A particle in a wavy disc with the harmonic 4

A hard wall follows (0.6ρ cos t, ρ sin t), with ρ = 1 − 0.1 cos 4t. Bound the lowest eigenvalue λ of the continuum −∇² inside.

Bounds, including those on the sums u and v, are rounded outwards (lower ones down, upper ones up). Percentages come from the printed bounds.

The area is 0.603π, so Faber–Krahn gives λ ≥ 9.590. In polar coordinates, these two sums solve −∇²ψ = k²ψ exactly, for k = 3.3 and 3.44:

u = J₀(3.3r) − 0.96 J₂(3.3r) cos 2θ − 1.2 J₄(3.3r) cos 4θ − 0.69 J₆(3.3r) cos 6θ
v = J₀(3.44r) − 0.88 J₂(3.44r) cos 2θ − 1.1 J₄(3.44r) cos 4θ − 1.4 J₆(3.44r) cos 6θ

Along the part of the wall that symmetry doesn't repeat, with each term rounded to three decimals and left out if that gives zero:

t | r, θ | u on the wall | v on the wall
0° | 0.540, 0.0° | 0.350 − 0.290 − 0.027 = 0.033 | 0.306 − 0.282 − 0.029 − 0.001 = −0.006
7.5° | 0.556, 12.4° | 0.319 − 0.274 − 0.019 = 0.026 | 0.274 − 0.266 − 0.021 = −0.013
15° | 0.603, 24.1° | 0.230 − 0.225 + 0.004 + 0.001 = 0.010 | 0.181 − 0.217 + 0.005 + 0.002 = −0.029
22.5° | 0.674, 34.6° | 0.098 − 0.136 + 0.044 + 0.001 = 0.007 | 0.046 − 0.130 + 0.047 + 0.003 = −0.034
30° | 0.757, 43.9° | −0.048 − 0.016 + 0.088 = 0.024 | −0.099 − 0.016 + 0.093 + 0.001 = −0.021
37.5° | 0.840, 52.0° | −0.173 + 0.110 + 0.109 − 0.003 = 0.043 | −0.220 + 0.102 + 0.114 − 0.009 = −0.013
45° | 0.907, 59.0° | −0.258 + 0.220 + 0.088 − 0.008 = 0.042 | −0.298 + 0.201 + 0.091 − 0.020 = −0.026
52.5° | 0.949, 65.3° | −0.301 + 0.303 + 0.028 − 0.008 = 0.022 | −0.336 + 0.275 + 0.029 − 0.021 = −0.053
60° | 0.962, 70.9° | −0.314 + 0.365 − 0.044 − 0.004 = 0.003 | −0.347 + 0.330 − 0.045 − 0.011 = −0.073
67.5° | 0.952, 76.0° | −0.304 + 0.412 − 0.102 + 0.001 = 0.007 | −0.339 + 0.373 − 0.105 + 0.003 = −0.068
75° | 0.929, 80.9° | −0.282 + 0.443 − 0.136 + 0.005 = 0.030 | −0.319 + 0.404 − 0.141 + 0.013 = −0.043
82.5° | 0.908, 85.5° | −0.259 + 0.461 − 0.150 + 0.007 = 0.059 | −0.299 + 0.422 − 0.156 + 0.018 = −0.015
90° | 0.900, 90.0° | −0.250 + 0.466 − 0.154 + 0.007 = 0.069 | −0.291 + 0.428 − 0.160 + 0.019 = −0.004

A fine grid with a bound on the second derivative proves u ≥ 0.0015 and v ≤ −0.0036 on the whole wall. As v(0) = 1, a nodal domain of v lies inside, so λ ≤ 3.44² = 11.8336. If u were negative somewhere inside, that nodal domain would have the level 3.3², and so by Faber–Krahn an area of at least 0.5310π. For r ≤ 0.3, |Jₘ(x)| ≤ (x/2)ᵐ/m! gives u ≥ J₀(0.99) − 0.121 > 0. The remaining area 0.513π is too small. So u is positive, and by Barta λ ≥ 3.3² = 10.89. Linear programs for the coefficients, which must leave a margin for the gaps in the grid, give:

highest order | lower | upper | gap/upper | time
0 | 6.2 | 19.9 | 69% | 0.2 s
2 | 9.8 | 13.3 | 26% | 0.3 s
4 | 10.96 | 11.73 | 6.6% | 0.4 s
8 | 11.22 | 11.47 | 2.2% | 0.5 s
14 | 11.299 | 11.390 | 0.80% | 0.8 s
22 | 11.330 | 11.358 | 0.25% | 1.1 s
34 | 11.335 | 11.354 | 0.17% | 1.7 s

The best lower bound, 11.335, beats Faber–Krahn by 18%.